Energy bounds for the spin-½ transverse-field Ising chain with bonds from the substitution A → AB, B → BBAA

An infinite chain has spins Sₙ of length ½ (ħ = 1). A bond of type A adds −SˣₙSˣₙ₊₁ to H, and one of type B adds −0.25 SˣₙSˣₙ₊₁. Each site adds −0.5 Sᶻₙ. The letters are those of the infinite word that A → AB, B → BBAA generates. Bound the ground-state energy per site, e.

Bounds are rounded outwards (lower ones down, upper ones up). Gaps come from the printed bounds.

The word begins ABBBAABBAABBAAABABBBAABB. The letter counts transform by [[1, 2], [1, 2]], with leading eigenvalue 3, so A and B have frequencies 1/2 and 1/2. Counting longer words in the substituted ones gives theirs likewise. Share each term equally among the windows of three spins that hold it. H is the sum of the windows' operators, so e is at least the mean of their lowest levels.

bonds | frequency | operator | lowest level
AA | 1/4 | −0.5 Sˣ₁Sˣ₂ − 0.5 Sˣ₂Sˣ₃ − (1/6) Sᶻ₁ − (1/6) Sᶻ₂ − (1/6) Sᶻ₃ | −0.33955
AB | 1/4 | −0.5 Sˣ₁Sˣ₂ − 0.125 Sˣ₂Sˣ₃ − (1/6) Sᶻ₁ − (1/6) Sᶻ₂ − (1/6) Sᶻ₃ | −0.29514
BA | 1/4 | −0.125 Sˣ₁Sˣ₂ − 0.5 Sˣ₂Sˣ₃ − (1/6) Sᶻ₁ − (1/6) Sᶻ₂ − (1/6) Sᶻ₃ | −0.29514
BB | 1/4 | −0.125 Sˣ₁Sˣ₂ − 0.125 Sˣ₂Sˣ₃ − (1/6) Sᶻ₁ − (1/6) Sᶻ₂ − (1/6) Sᶻ₃ | −0.25586

So e ≥ −0.2965.

From above, cut the chain into blocks in symmetrized ground states, so that cut bonds average to zero. For example, open blocks have ground energies −0.559 for A, −0.504 for B, −1.190 for AAA, −1.128 for AAB, −1.123 for ABA, −1.067 for ABB, −1.068 for BAB and −1.012 for BBB. Optimized cuts give e ≤ −0.270 for blocks of up to 2 spins, −0.2819 for 4, −0.28239 for 6, −0.28264 for 8, −0.28276 for 10, −0.28285 for 12 and −0.28292 for 14. With up to six, the main blocks are AAABA (33% of the spins), BBAAB (17%) and BAAAB (17%). After 6 substitutions A and B become blocks of 486 and 972 spins that tile the chain with the frequencies of A and B. On them, matrix-product states of bond dimension 16 have energies of at most −137.593 and −275.319, so the mean energy over the mean length gives e ≤ −0.28320.

In the optimized lower bounds below, each window may pass to the next any operator on their common spins, which can beat the shares printed above. A gap is the distance to −0.28320, as a fraction of |e| ≈ 0.28320.

spins | words | equal shares | gap | optimized | gap | time
3 | 4 | −0.2965 | 4.7% | −0.2894 | 2.2% | 0.1 s
4 | 8 | −0.2926 | 3.3% | −0.2852 | 0.71% | 0.4 s
5 | 12 | −0.2905 | 2.6% | −0.28360 | 0.14% | 1 s
6 | 16 | −0.2892 | 2.1% | −0.28334 | 0.049% | 9 s

Hence −0.28334 ≤ e ≤ −0.28320. The lower bound comes from the optimized windows of six spins in this table, by a separate certificate that is not printed.